Stability against breakup of charges (+2, +2, −1, −2) of masses (1, 1, 1, 1)

Four point charges move in continuous three-dimensional space, with H = Σ pᵢ²/2mᵢ + Σᵢ<ⱼ qᵢqⱼ/rᵢⱼ and ħ = 1. Particles 1 to 4 have charges +2, +2, −1, −2 and masses 1, 1, 1, 1. E is the bottom of the spectrum, at zero total momentum, with identical particles symmetric in space. Labels such as 13 name groups of particles. Is there a bound state, and by how much?

All bounds are rounded outwards (lower ones down, upper ones up), with T and the required −V rounded up. Percentages come from the printed numbers and, except the first trial function's, are rounded down.

By the HVZ theorem the continuum starts at the lowest breakup into two fragments. A trial energy proves binding only against lower bounds on those. A fragment with no attraction counts as 0, and a pair with attraction −g/r and ν = 1/mᵢ + 1/mⱼ has −g²/(2ν). Triples are bounded below by a verified local energy (Barta) or by their pairs. Upper bounds come from Gaussians or from their own breakups. Rounded outwards:
13, 23: g = 2, ν = 2, energy −1
14, 24: g = 4, ν = 2, energy −4
123: [−1.0015, −1.0000], not shown to be below its pair 13
124: [−4.2208, −4.1920], at least 4.8% below its pair 14
134, 234: [−4.0074, −4.0000], not shown to be below its pair 14

The breakups, up to symmetry, are:
fragments | their charges | energy
13 + 24 | +1, 0 | −5
124 + 3 | +2, −1 | [−4.2208, −4.1920]
134 + 2 | −1, +2 | [−4.0074, −4.0000]
123 + 4 | +3, −2 | [−1.0015, −1.0000]
12 + 34 | +4, −3 | 0
The lowest is 13 + 24.

A first trial function is exp(−Σ aᵢⱼrᵢⱼ²), with a₁₃ = a₂₃ = 0.13, a₁₄ = a₂₄ = 0.49 and the rest zero. Its kinetic energy is (3/2)Σaν ≈ (3/2)(2 × 0.13 × 2 + 2 × 0.49 × 2) ≈ 3.72. Each ⟨1/r⟩ is √(8/(πΩ)), where Ω is the pair's resistance in a network of conductances aᵢⱼ: Ω₁₂ = 3.226, Ω₁₃ = Ω₂₃ = 4.653, Ω₁₄ = Ω₂₄ = 1.827, Ω₃₄ = 4.867. The potential energy is 4 × 0.8885 − 4 × 0.7398 − 8 × 1.181 + 2 × 0.7233 ≈ −7.41. The total, about −3.69, is 26% short of −5.0000.

Sums of such Gaussians, symmetrized and with every aᵢⱼ locally optimized as a random search adds terms, under a growing cap on their widths, give in ball arithmetic the upper bounds U. Margins are relative, and rounded down.
Gaussians | U | margin below −5.0000 | seconds
1 | −4.36 | −12.8% | 0.02
3 | −4.95 | −1.00% | 0.07
8 | −5.15 | 3.00% | 0.3
20 | −5.2293 | 4.58% | 0.9
60 | −5.2430 | 4.86% | 2.4
200 | −5.2440 | 4.88% | 11

U first passes −5.0000 with eight Gaussians. The system is bound, by at least 0.244. A separate splitting of H into triples gives E ≥ −5.737, so the binding energy is at most 0.737.

In the last trial state (⟨1/r⟩ is rounded so as to raise the energy, and ⟨r⟩ is uncertified):
pairs | qᵢqⱼ | ⟨1/r⟩ | ⟨r⟩ | ⟨r⟩ of the pair alone
12 | +4 | 0.70898 | 1.83 | –
13, 23 | −2 | 0.83771 | 1.75 | 1.50
14, 24 | −4 | 1.4182 | 1.23 | 0.750
34 | +2 | 0.68633 | 1.93 | –
Its potential energy is thus V ≤ −10.487, and its kinetic energy is found to be T ≤ 1.3004/m₁ + 1.3004/m₂ + 0.53287/m₃ + 2.1106/m₄. For other masses the same state, best dilated, gives E ≤ −V²/(4T). That proves binding if it's below each breakup whose fragments don't have opposite charges, since a 1/r tail binds any that do. For example:
change | T | E ≤ | those breakups ≥ | verdict
m₁ × 0.8 | 5.5694 | −4.936 | −4.889 (13 + 24) | bound
m₁ × 1.25 | 4.9842 | −5.516 | −5.445 (14 + 23) | bound
m₃ × 0.8 | 5.3775 | −5.112 | −4.889 (13 + 24) | bound
m₃ × 1.25 | 5.1377 | −5.351 | −5.112 (13 + 24) | bound
m₄ × 0.8 | 5.7720 | −4.763 | −4.556 (13 + 24) | bound
m₄ × 1.25 | 4.8222 | −5.701 | −5.445 (13 + 24) | bound
m₁ and m₂ × 0.8 | 5.8945 | −4.664 | −4.445 (13 + 24) | bound
m₁ and m₂ × 1.25 | 4.7242 | −5.819 | −5.556 (13 + 24) | bound
At the original masses it's enough that −V ≥ 10.242 > √(4 × 5.2443 × 5.0000). The repulsions add up to at most 4.209 and can only raise thresholds, so they could all be 5.8% stronger.

Suppose that only one level of the trial state's symmetry lay below ρ = −5.0000, which isn't proved. With the state's variance of 0.547 and ρ − U ≥ 0.244, Temple's inequality would give E ≥ −5.244058 − 0.547/0.244 ≥ −7.49, no better than −5.737. A further calculation, which weights the residual by the inverse kinetic energy (Lehmann and Goerisch), would give −5.24560. Without the hypothesis, this shows only that some level lies between that value and ρ.